Weighted clusters for a compass–Heisenberg-type model on the quartz net, K = (1, 1), J = 0.5

Spins 1/2 with Pauli matrices σ = (X, Y, Z) sit on the infinite quartz net (a chiral four-coordinated net). Its 3D cell has three sites (A1, A2, B), and B(−1,−1,0) is B shifted by (−1,−1,0) cells. Each cell's six bonds form two symmetry classes:
class 1, K₁ = 1: x-bonds A1–B, A2–B; y-bonds A1–B(−1,−1,0), A2–B(−1,0,0) (making sheets)
class 2, K₂ = 1: x-bond A1–A2(0,−1,1); y-bond A1–A2(0,0,1) (making chains)
H = Σ K σᵞᵢσᵞⱼ + J Σ σᵢ·σⱼ counts each bond once, with J = 0.5. Here γ is the bond's own axis. Bound the ground-state energy per site, e.

Bounds are rounded outwards (lower ones down, upper ones up). Unless stated otherwise, gaps and percentages come from the printed numbers.

Let k₁, k₂ be the means of ⟨σᵞσᵞ⟩ over each class and c₁, c₂ those of ⟨σ·σ⟩ over each class. Then e = (4/3)k₁ + (2/3)k₂ + (2/3)c₁ + (1/3)c₂. A symmetry that permutes the bonds' axes permutes X, Y and Z with them, by a rotation that includes time reversal if the permutation is odd. One bond is diagonal in Bell states, with levels −2.5, −0.5, 1.5, 1.5. Term by term, e ≥ −2 × 2.5 = −5.0000.

Any state bounds e from above. These repeat a unit along the given cell vectors, perhaps with commuting or disjoint gates on top, so that interval arithmetic can evaluate them on the infinite lattice.
optimized unit | repeated by | e ≤
six unentangled spins | (1,0,0) (0,1,0) (0,0,2) | −2 + 10⁻⁶
six spins with 12 commuting gates exp(−iθSᶻSᶻ), one a bond, in local axes | (1,0,0) (0,1,0) (0,0,2) | −2.3498
one 15-site and one 9-site cluster | (2,1,0) (0,2,0) (0,0,2) | −2.2484
one 12-site cluster joined by three 4-site gates | (1,2,0) (1,0,0) (0,0,2) | −2.3549

For Anderson's cluster bound, spread one cell's total couplings, 4 for k₁, 2 for k₂, 2 for c₁ and 1 for c₂, over the matching terms in a cluster, to make an operator W. Averaged over its symmetry copies, ⟨W⟩ = 3e in the ground state, so e ≥ λ/3 for its lowest eigenvalue λ. The weights can be tuned, and other terms added with weights that cancel over equivalent places, since neither changes that average. These are six of 47 clusters tried with tuned weights, each the best trade-off of bound and simplicity in its size range, except V, picked as a weaker contrast:
I, A1 with its four neighbours: A1, A2(0,0,1), A2(0,−1,1), B, B(−1,−1,0)
II, a class-1 bond with five of its six neighbours: A1, B, A2(0,0,1), A2, B(−1,−1,0), A2(0,−1,1), A2(1,0,0)
III, a class-1 bond with its six neighbours and one further site: A1, B, A2(0,0,1), A2, A1(1,1,0), B(−1,−1,0), A2(0,−1,1), A2(1,0,0), A1(0,1,0)
IV, a class-1 bond with its six neighbours and three further sites: A1, B, A2(0,0,1), A2, A1(1,1,0), B(−1,−1,0), A2(0,−1,1), A2(1,0,0), A2(1,0,1), B(0,0,1), A1(0,1,0)
V, B with its four neighbours and six further sites: B, A1, A2, A2(1,0,0), A1(1,1,0), A1(0,0,−1), A2(0,0,1), A2(1,0,1), A1(1,1,−1), B(0,0,1), B(0,0,−1)
VI, a class-1 bond with its six neighbours and four further sites: A1, B, A2(0,0,1), A2, A1(1,1,0), B(−1,−1,0), A2(0,−1,1), A2(1,0,0), A2(1,0,1), B(0,0,1), A1(0,1,0), B(−1,0,0)

The table has certified lower bounds on e, with the number of free weights in brackets. The gap is from a row's best bound to the best trial state's energy, relative to that energy's magnitude, 2.3549.
cluster | sites | bonds by class | equal weights | tuned weights | added pair terms | added four-site terms | gap | seconds
I | 5 | 2+2 | −2.8168 | none free | none free | none free | 20% | <0.1
II | 7 | 4+2 | −2.8106 | −2.7087 (8) | −2.6765 (27) | not run | 14% | 0.3
III | 9 | 5+3 | −2.8216 | −2.6356 (12) | −2.5630 (55) | not run | 8.8% | 5
IV | 11 | 7+4 | −2.7732 | −2.6068 (18) | −2.5325 (104) | not run | 7.5% | 36
V | 11 | 8+4 | −2.8919 | −2.8040 (2) | −2.7992 (11) | not run | 19% | 1
VI | 12 | 9+4 | −2.7971 | −2.6050 (22) | not run | not run | 11% | 9
On IV, tuned weights close 40% of the gap from −2.7732 and added pair terms 18%. The 9 sites of III beat the 11 of V by 0.2362.

Number the sites of III from 1 to 9. Each row's terms share its weight evenly.
for | terms | equal weight | mean in a ground state of that W | tuned weight
k₁ | 1–2 | 0.8 | −0.393 | 2.06
k₁ | 1–6 | 0.8 | −0.715 | 0.66
k₁ | 2–4 | 0.8 | −0.592 | 0.26
k₁ | 2–5 | 0.8 | −0.702 | 0.52
k₁ | 2–8 | 0.8 | −0.702 | 0.5
k₂ | 1–3 | 2/3 | −0.384 | 1.18
k₂ | 1–7 | 2/3 | −0.614 | 0.56
k₂ | 3–9 | 2/3 | −0.904 | 0.26
c₁ | 1–2 | 0.4 | −0.938 | 0.57
c₁ | 1–6 | 0.4 | −1.900 | 0.47
c₁ | 2–4 | 0.4 | −1.621 | 0.35
c₁ | 2–5 | 0.4 | −1.523 | 0.3
c₁ | 2–8 | 0.4 | −1.523 | 0.31
c₂ | 1–3 | 1/3 | −0.817 | 0.45
c₂ | 1–7 | 1/3 | −1.597 | 0.5
c₂ | 3–9 | 1/3 | −2.716 | 0.05
Equal weights let c₁ be −1.900 on 1–6 but −0.938 on the equivalent 1–2. Tuning gives these two terms the weights 0.47 and 0.57, and both means become −1.420 in a mixture of the tuned W's lowest states. With these rounded weights, interval Cholesky factorization proves W ≥ −7.9069, so e ≥ −2.6357. The table's −2.6356 comes from a separate certificate, with the weights tuned to seven decimals.

That optimum still tells apart operators that the lattice makes equivalent. Added terms equalize the sets (a), (b) and (c) in turn, each the best of up to four tried, using five of the 43 further free weights.
set | added terms | mean just before its turn | weight
(a) | X₁X₄ | 0.470 | −0.22
(a) | Y₄Y₉ | 0.397 | −0.34
(a) | Y₅Y₈ | 0.652 | 0.56
(b) | Z₁Z₄ | 0.033 | 0.11
(b) | Z₄Z₉ | −0.144 | −0.22
(b) | Z₅Z₈ | 0.068 | 0.11
(c) | X₂X₉ | −0.399 | 0.21
(c) | Y₄Y₆ | −0.538 | −0.21
The 16 earlier weights are now 1.59, 0.47, 0.14, 0.9, 0.9, 1.24, 0.37, 0.39, 0.7, 0.47, 0.41, 0.21, 0.21, 0.42, 0.56, 0.02. With this rounding, W ≥ −7.8264, so e ≥ −2.6088, a gain of 0.0269. With unrounded weights, the three steps bring 57%, 24% and 19% of the gain. The table's −2.5630 comes from a separate certificate, with all 55 free weights tuned to seven decimals.

The best lower bound is the table's entry for IV with added pair terms, whose certificate isn't printed. So −2.5325 ≤ e ≤ −2.3549, which is 0.3549 to 0.5325 below the unentangled state's −2. Diagonalizing 15 sites with periods (1,2,0) (1,0,1) (1,−1,−1) gives an uncertified −1.8128, which the upper bound rules out for the infinite lattice.
uncertified mean | optimum of cluster IV | best trial state | difference × coefficient in e
k₁ | −0.5688 | −0.5481 | 0.0276
k₂ | −0.5760 | −0.5495 | 0.0177
c₁ | −1.3870 | −1.2441 | 0.0953
c₂ | −1.3961 | −1.2849 | 0.0371
The last column adds up to 0.1777, which differs from cluster IV's gap of 0.1776 owing to rounding.

Retuning cluster IV, without added terms, at other values of J gives these bounds, beside its uncertified means:
J | e ≥ | k₁ | k₂ | c₁ | c₂
−0.1 | −1.2202 | −0.61 | −0.61 | 0.01 | 0.04
0.1 | −1.4889 | −0.61 | −0.61 | −1.32 | −1.32
0.3 | −2.0392 | −0.60 | −0.60 | −1.40 | −1.41
0.7 | −3.1803 | −0.58 | −0.59 | −1.43 | −1.45
0.9 | −3.7572 | −0.58 | −0.58 | −1.44 | −1.46
1.3 | −4.9169 | −0.57 | −0.57 | −1.45 | −1.46
Used as a trial state at another J, the original ground state has energy e + ((4/3)c₁ + (2/3)c₂)(J − 0.5), which can't be below that row's bound. Since e ≤ −2.3549, J = 1.3 gives (4/3)c₁ + (2/3)c₂ ≥ (−4.9169 + 2.3549)/0.8 ≥ −3.203 and J = 0.1 gives (4/3)c₁ + (2/3)c₂ ≤ (−1.4889 + 2.3549)/(−0.4) ≤ −2.165.